Is Seidl's plan optimal for four particles with a Lorentzian repulsion?

On a continuous line, the unit cells from x = 0 to 8 have constant densities ρ = A 0.7, B 0.8, C 0.4, D 0.2, E 0.2, F 0.4, G 0.7, H 0.6. Pairs at distance d repel with w = 2.25/(d² + 2.25). V is the least mean repulsion of any plan, a joint distribution of the 4 positions with density ρ.

Bounds on V are rounded outwards (lower ones down, upper ones up), and percentages come from the printed numbers. Numbers after “at least” are rounded down, and those after “within” up, as is the constant κ.

With ∫xρ = 15.4 and ∫x²ρ ≈ 86.7333, the mean d² of a pair is at most (2/3)(86.7333 − 237.16/4) ≈ 18.296, which would need a fixed centre of mass. As w is falling and convex in d², V ≥ 0.657.

The running totals of ρ are 0.7, 1.5, 1.9, 2.1, 2.3, 2.7, 3.4, 4. Seidl's plan puts particles where they reach t, t + 1, t + 2 and t + 3, for t uniform in (0, 1), moving linearly through
t | positions | repulsion, at the unrounded positions
0 | 0, 1.38, 3.5, 6.43 | 1.372
0.1 | 0.14, 1.5, 4, 6.57 | 1.332
0.3 | 0.43, 1.75, 5, 6.86 | 1.362
0.4 | 0.57, 1.88, 5.25, 7 | 1.382
0.5 | 0.71, 2, 5.5, 7.17 | 1.398
0.7 | 1, 2.5, 6, 7.5 | 1.371
0.9 | 1.25, 3, 6.29, 7.83 | 1.299
1 | 1.38, 3.5, 6.43, 8 | 1.247
Integrating over t gives V ≤ 1.34820. The plan would be optimal if w were convex in d, but w is concave below d ≈ 0.866. The tangent at d = 1.5 stays under w down to 0, and using it on that stretch makes w convex and gives V ≥ 1.34623. The two differ because neighbours come within 1.29.

A plan on cell centres becomes a continuous one, with the same distances, when all particles slide together across their cells. This one gives V ≤ 1.494:
probability | cells | d | repulsion, rounded
0.1 | ABDG | 1, 3, 6, 2, 5, 3 | 0.692 + 0.200 + 0.059 + 0.360 + 0.083 + 0.200 = 1.594
0.2 | ABEG | 1, 4, 6, 3, 5, 2 | 0.692 + 0.123 + 0.059 + 0.200 + 0.083 + 0.360 = 1.517
0.2 | ACFH | 2, 5, 7, 3, 5, 2 | 0.360 + 0.083 + 0.044 + 0.200 + 0.083 + 0.360 = 1.130
0.1 | ACGG | 2, 6, 6, 4, 4, 0 | 0.360 + 0.059 + 0.059 + 0.123 + 0.123 + 1.000 = 1.724
0.1 | ACGH | 2, 6, 7, 4, 5, 1 | 0.360 + 0.059 + 0.044 + 0.123 + 0.083 + 0.692 = 1.361
0.2 | BBFH | 0, 4, 6, 4, 6, 2 | 1.000 + 0.123 + 0.059 + 0.123 + 0.059 + 0.360 = 1.724
0.1 | BDGH | 2, 5, 6, 3, 4, 1 | 0.360 + 0.083 + 0.059 + 0.200 + 0.123 + 0.692 = 1.517

For a lower bound, take any plan and round each coordinate up or down at random, independently and without bias, to a mesh of spacing h. That adds a variance of h²/6 on average, so if w″ ≤ κ the repulsion rises by at most κh²/6 for each pair, or κh² in all. Here w″ peaks at d² = 2.25, and κ = 0.223 suffices. Whatever the plan, each cell's weight goes equally to its ends, giving node occupations m. So for any potential u on the nodes, the rounded plan costs at least the mesh bound, Σmu + min(repulsion − Σu), minimized over all their configurations. For h = 1, with an optimal u rounded:
x = 0, 1, 2, 3, 4, 5, 6, 7, 8: m = 0.35, 0.75, 0.6, 0.3, 0.2, 0.3, 0.55, 0.65, 0.3; u = 0.465, 0.853, 0.704, 0.472, 0.395, 0.355, 0.57, 0.371, 0
Rounded down, Σmu is 2.1066 and the minimum is −0.7663, with particles at 0, 1, 3 and 6.

Finer meshes, with upper bounds from sliding plans across cells of side h (the best of which stands for V in gap/V), give
h | nodes | mesh bound | κh², rounded up | V ≥ | V ≤ | gap/V | time
1 | 9 | 1.340 | 0.223 | 1.117 | 1.494 | 28% | <0.01 s
1/2 | 17 | 1.352 | 0.056 | 1.296 | 1.374 | 5.8% | 0.01 s
1/4 | 33 | 1.3474 | 0.0140 | 1.3334 | 1.3558 | 1.7% | 0.04 s
1/8 | 65 | 1.3484 | 0.0035 | 1.3449 | 1.3497 | 0.36% | 0.5 s
1/16 | 129 | 1.34830 | 0.00088 | 1.34742 | 1.34849 | 0.079% | 6 s

The best of these bounds are 1.34742 ≤ V ≤ 1.34820, so Seidl's plan is within 0.058%, but not proved optimal. Changing the range in w = s/(d² + s), and taking the better of the mesh h = 1/8 and the bounds from Seidl's plan:
s | V ≥ | V ≤ | Seidl's plan | which is
0.25 | 0.2368 | 0.2369 | 0.2369 | optimal, as the tangent at d = 0.5 leaves w unchanged at all its distances
1 | 0.7683 | 0.7684 | 0.7684 | optimal, as the tangent at d = 1 leaves w unchanged at all its distances
6.25 | 2.33637 | 2.33888 | 2.34423 | too high by at least 0.22%
20.25 | 3.6524 | 3.6535 | 3.6860 | too high by at least 0.88%